Casimir bounds for a Heisenberg magnet on an infinite stub chain

Site i has spin sᵢ and spin vector Sᵢ (ħ = 1). H is the sum of h over all shifts of the site numbers by multiples of 3. Enclose the ground-state energy per cell, e₀, for
  (a) h = 3S₁·S₂ + S₁·S₃ + S₃·S₄, with all spins 1/2
  (b) h = S₁·S₂ + S₁·S₃ + S₃·S₄, with all spins 1
  (c) h = S₁·S₂ + S₁·S₃ + S₃·S₄, with spin 3/2 on sites 1 and 2; 1/2 on site 3
  (d) h = 5S₁·S₂ + 4S₁·S₃ + S₃·S₄, with all spins 1/2

Bounds are rounded outwards (lower ones down, upper ones up). Percentages come from the rounded numbers as printed.

(a) Giving each term its own lowest eigenvalue, e₀ ≥ −15/4. Larger blocks can do better, and the addition of angular momenta solves some of them. Translates of a term count as the same term.

If the spins of two groups of sites add up to p ≥ q, the scalar product of their spin vectors is at least −q(p + 1). Allowing stars (a site with some of its neighbours), write h as the sum of the left sides in
  2S₁·S₂ ≥ −2·(1/2)·(3/2) = −3/2
  S₄·(S₃ + S₅ + S₆) ≥ −(1/2)·(5/2) = −5/4
The shared terms add up: 2 + 1 = 3 for S₁·S₂. So e₀ ≥ −11/4 = −2.75.

For an upper bound, take the state, repeated every three sites, with
  the singlet S₁·S₂ = −3/4
  S₃ᶻ = 1/2
A bond between separate factors of the state gives ⟨Sᵢᶻ⟩⟨Sⱼᶻ⟩. This gives ⟨h⟩ = 3·(−3/4) = −9/4 = −2.25.

Hence −2.75 ≤ e₀ ≤ −2.25, a gap of 22% of the trial energy's depth below the spectrum's mean (at 0). A ring of 12 sites gives −2.431 (uncertified).

(b) Term by term, e₀ ≥ −6.

Allowing stars, write h as the sum of the left sides in
  S₄·(S₃ + S₅ + S₆) ≥ −1·4 = −4
So e₀ ≥ −4.

For an upper bound, take the state, repeated every six sites, with
  S₃ + S₅ + S₆ (spin 3) and S₄ coupled to spin 2 up, with scalar product −4 and ⟨S₃ᶻ⟩ = ⟨S₅ᶻ⟩ = ⟨S₆ᶻ⟩ = 8/9, ⟨S₄ᶻ⟩ = −2/3
  S₁ᶻ = −1, S₂ᶻ = 1
In a group of sites at its largest spin p, Sᵢ acts as sᵢ/p times the group's spin, and an inner bond gives sᵢsⱼ. The moments follow from a rule: if spins p and q are coupled to total spin S with Sᶻ = S, the first has the mean z component [S(S+1) + p(p+1) − q(q+1)]/(2S + 2). Two cells give e₀ ≤ [−1 + (−1)·(8/9) − 4/3 − 4/3 − 4/3 + (8/9)·(−1)]/2 = −61/18 ≤ −3.3888.

Hence −4 ≤ e₀ ≤ −3.3888, a gap of 18% of the trial energy's depth below the spectrum's mean (at 0). A ring of 9 sites gives −3.893.

(c) Term by term, e₀ ≥ −25/4.

Allowing stars, write h as the sum of the left sides in
  S₄·(S₃ + S₅ + S₆) ≥ −(3/2)·(7/2) = −21/4
So e₀ ≥ −21/4 = −5.25.

For an upper bound, take the state, repeated every three sites, with
  S₃ + S₅ (spin 2) and S₄ coupled to spin 1/2 up, with scalar product −9/2 and ⟨S₃ᶻ⟩ = 1/4, ⟨S₄ᶻ⟩ = −1/2, ⟨S₅ᶻ⟩ = 3/4
This gives ⟨h⟩ = −27/8 + (−1/2)·(1/4) − 9/8 = −37/8 = −4.625.

Hence −5.25 ≤ e₀ ≤ −4.625, a gap of 14% of the trial energy's depth below the spectrum's mean (at 0). A ring of 6 sites gives −5.100.

(d) Term by term, e₀ ≥ −15/2.

Allowing stars, write h as the sum of the left sides in
  S₁·S₂ ≥ −(1/2)·(3/2) = −3/4
  3S₁·(S₂ + S₃) ≥ −3·(1/2)·2 = −3
  S₄·(S₃ + S₅ + S₆) ≥ −(1/2)·(5/2) = −5/4
Here 1 + 3 + 1 = 5 for S₁·S₂; 3 + 1 = 4 for S₁·S₃. So e₀ ≥ −5.

For an upper bound, take the state, repeated every three sites, with
  S₁ and S₂ + S₃ (spin 1) coupled to spin 1/2 up, with scalar product −1 and ⟨S₁ᶻ⟩ = −1/6, ⟨S₂ᶻ⟩ = ⟨S₃ᶻ⟩ = 1/3
This gives ⟨h⟩ = 5·(−1/2) + 4·(−1/2) + (1/3)·(−1/6) = −41/9 ≤ −4.5555.

Hence −5 ≤ e₀ ≤ −4.5555, a gap of 9.8% of the trial energy's depth below the spectrum's mean (at 0). A ring of 12 sites gives −4.632.